Sum-rule bounds on the Van Vleck susceptibility of trans-diphosphene

trans-Diphosphene, HPPH, is a chain H–P–P–H with dihedral angle τ (0° is cis), with its middle bond along z, lying in the yz plane when planar. It has P–H = 1.44 Å, P–P = 2.04 Å, ∠HPP = 94° and τ = 180°. Ĥ is the Coulomb Hamiltonian of 10 electrons (22 more are frozen) in 10 orbitals: 5bu² 6bu² 6ag² 7ag² 2au² of Hartree–Fock (RHF) in aug-cc-pVDZ, and the 5 virtual combinations spanning their coupled response to a magnetic field along x. Its rounded integrals define a finite-basis problem, not the continuum one. Energies are in Eh, with totals counted from E(RHF) = −682.617 Eh. The Fock levels are 5bu −0.719 (68% on P), 6bu −0.492 (82% on P), 6ag −0.481 (59% on P), 7ag −0.370 (92% on P), 2au −0.355 (100% on P), v₁ 0.154, v₂ 0.246, v₃ 0.412, v₄ 0.570 and v₅ 0.622. Percentages are uncertified weights of orbitals on sets of like atoms and, below, of vectors in excitations i → a of the RHF determinant (only the largest are listed).

ψ is the lowest of 5068 ¹Ag states (in C₂h). An excited state n, at ω above it, has strength s = |⟨n|L_x|ψ⟩|², with the electrons' angular momentum taken about the centre of nuclear charge. Bound ξ_xx = ½Σs/ω in atomic units, from the sums m_k = Σsωᵏ, which are expectation values in ψ, and a sharp floor under ω. Bounds are rounded outwards. Widths are taken from the printed bounds; other table entries, intermediate steps and diagnostics use unrounded values.

L_x takes ψ into 5067 excited ¹Ag states, as 38% 7ag → v₁, 24% 6bu → v₂ and 15% 6ag → v₁. The lowest (95% 7ag → v₁) has ω ≥ Δ = 0.295. Both ψ and Δ come from an untimed diagonalization, and are then verified. The sums are m₀ = 11.9298, m₁ = 5.39059, m₂ = 2.93098 and m₃ = 1.96195. Putting every ω at Δ gives Unsöld's ξ_xx ≤ ½m₀/Δ = 5.9649/0.295 ≈ 20.3. The mean is a₁ = m₁/m₀ = 0.45186, so by convexity ξ_xx ≥ 5.9649/0.45186 ≈ 13.2. With the variance b₁² = m₂/m₀ − a₁² ≈ 0.04151, the worst case is a 2×2 matrix with elements a₁, b₁ and a* that has one level at Δ. That needs a* = 0.295 + 0.04151/(0.45186 − 0.295) ≈ 0.5596, so ξ_xx ≤ 5.9649/(0.45186 − 0.04151/0.5596) ≈ 15.8. From m₃ the true element is a₂ ≈ 0.8356, and 5.9649/(0.45186 − 0.04151/0.8356) ≈ 14.83 is a lower bound again. In general the sums through m_2k fix k Lanczos steps, and ξ_xx = ½m₀/(a₁ − b₁²/(a₂ − b₂²/…)). As the derivatives of 1/ω alternate in sign, this is too low when cut off after a_k (Gauss), and too high when closed by the a* that puts a pole at Δ (Radau):
k | a_k | b_k | a* | ξ_xx ≥ | ≤ | width/middle
1 | 0.4519 | 0.2037 | 0.5596 | 13.2 | 15.8 | 18%
2 | 0.8356 | 0.3449 | 0.7260 | 14.83 | 15.30 | 3.1%
3 | 1.129 | 0.5387 | 1.016 | 15.10 | 15.22 | 0.79%
4 | 1.441 | 0.5972 | 1.134 | 15.171 | 15.198 | 0.18%
5 | 1.855 | 0.8053 | 1.194 | 15.1853 | 15.1932 | 0.052%
6 | 1.978 | 0.9617 | 1.476 | 15.1892 | 15.1919 | 0.018%

The 6 steps take 93 ms. At k = 2, Gauss puts the rounded strengths 10.05 at 0.364 and 1.88 at 0.924, and Radau 6.05 at 0.295, 5.31 at 0.554 and 0.57 at 1.165. The uncertified spectrum's main lines are 4.91 at 0.296 (95% 7ag → v₁), 2.58 at 0.391 (93% 6ag → v₁) and 2.09 at 0.551 (46% 2au → v₃). Radau's pole at Δ gives 67% of its bound, and the real level 55% of ξ_xx. The upper side has 22% of the unrounded slack.

For comparison, coupled Hartree–Fock with all electrons and all of aug-cc-pVDZ gives ξ_xx = 17.0 (uncertified).